Lower bounds from spin-reflection positivity for a 10-site piece of the triangular lattice in the attractive Hubbard model

The sites, with one orbital each, lie on a triangular grid:

       1
 2   3   4   5
   6   7   8   9
        10

The 17 nearest-neighbour bonds are 2–3–4–5, 6–7–8–9, 1–3, 1–4, 2–6, 3–6, 3–7, 4–7, 4–8, 5–8, 5–9, 7–10 and 8–10. The Hamiltonian is H = −t Σ hᵢⱼ + U Σ nᵢ↑nᵢ↓, where hᵢⱼ = Σσ (c†ᵢσ cⱼσ + h.c.) hops along a bond. Here t = −1 and U = −8, so energies are in units of |t|.

E(N) is the lowest energy of this finite lattice model with N electrons. We certify E(4) and its even neighbours.

Bounds are rounded outwards (lower ones down, upper ones up), unless marked ≈. Differences and percentages come from the printed numbers, and errors marked < are rounded up.

Every multiplet of 4 electrons has a state with two of each spin. Its amplitudes form a 45×45 matrix W, indexed by the up and down occupations a and b. H acts as L(W) = TW + WT + D∘W, where T is the one-body operator for two spinless fermions, ∘ multiplies entries and D(a, b) = −8a·b. So D is minus a Gram matrix.

Replacing a Hermitian W by |W| can't raise that term and changes no other, so some lowest state has W₀ ⪰ 0 (Lieb). If W ≻ 0 and L(W) ⪰ eW, then E(4) tr(W₀W) = tr(W₀L(W)) ≥ e tr(W₀W). This matrix form of Barta's bound needs only 45×45 factorizations for 2,025 amplitudes. The one-electron levels are −2.109, −1.949, −1.453, −1.222, −0.698, −0.439, 0.741, 1.065, 2.195 and 3.869. W = 1 has L(W) = 2T − 16, so the lowest two give e ≈ 2×(−4.058) − 16 = −24.116. The best determinant found gives −18.03668 and a converged Lanczos vector −18.69273. Errors below are measured from the latter, as shares of the correlation energy between the two, 0.65605.

The matrix exp(−βT) is a number-projected BCS state, and multiplying its entries by exp(−gD), a Gutzwiller factor, keeps it positive. With tr W² = 1 and δ = 10⁻⁷ added to the diagonal, the largest e and the Rayleigh quotient bracket E(4) (a dash is below −100):

β | g = 0 | g = 0.05 | g = 0.1 | g = 0.2 | g = 0.3
0.1 | [−21.5, −17.70] | [−22.3, −17.2] | [−22.8, −16.9] | [−23.5, −16.4] | [−23.9, −16.2]
0.2 | [−19.9, −18.27] | [−20.8, −17.98] | [−21.7, −17.5] | [−22.9, −16.7] | [−23.6, −16.3]
0.3 | [−36, −18.19] | [−19.68, −18.30] | [−20.8, −17.94] | [−22.4, −17.0] | [−23.3, −16.5]
0.5 | [–, −17.4] | [−24.4, −18.35] | [−19.58, −18.34] | [−21.6, −17.4] | [−22.9, −16.7]
1 | [–, −15.7] | [−35, −17.6] | [−22.0, −18.40] | [−20.6, −17.86] | [−22.1, −16.9]
2 | [–, −14.1] | [−44, −16.5] | [−26.3, −17.84] | [−21.5, −17.98] | [−21.8, −17.1]

The best lower bound here, at β = 0.5 and g = 0.1, errs by 135%, and the best upper bound, at β = 1 and g = 0.1, by 45%. Lanczos vectors grown from W = 1 needn't be positive, so δ is tuned for their lower bounds.

steps | least eigenvalue of W | δ | E(4) ≥ | error | E(4) ≤ | error
4 | 0.03 | 0.03 | −19.50 | 123% | −18.377 | 48%
8 | 0.005 | 0.03 | −19.72 | 157% | −18.658 | 5.3%
12 | 0.01 | 0.003 | −18.92 | 35% | −18.6902 | 0.39%
16 | 0.01 | 0.003 | −18.81 | 18% | −18.69247 | 0.040%
24 | 0.01 | 10⁻⁴ | −18.705 | 1.9% | −18.69272 | 0.0015%
32 | 0.01 | 10⁻⁵ | −18.6939 | 0.18% | −18.69273 | <0.002%

After 79 Lanczos steps, W's eigenvalues begin 0.544, 0.397, 0.379, 0.262 and 0.256. With δ = 10⁻⁷ it proves −18.69274 ≤ E(4) ≤ −18.69273, in 0.05 s. Other sectors go the same way.

N | size of W | free electrons | E(N) ≥ | E(N) ≤ | E(N) − E(N − 2)
2 | 10 | −4.218 | −9.4554 | −9.4553 | –
4 | 45 | −8.116 | −18.6928 | −18.6927 | [−9.2375, −9.2373]
6 | 120 | −11.022 | −27.6828 | −27.6827 | [−8.9901, −8.9899]
8 | 210 | −13.466 | −36.3747 | −36.3746 | [−8.6920, −8.6918]

So at N = 4 the next pair costs 0.2472 to 0.2476 more than the last, against 0.992 for free electrons.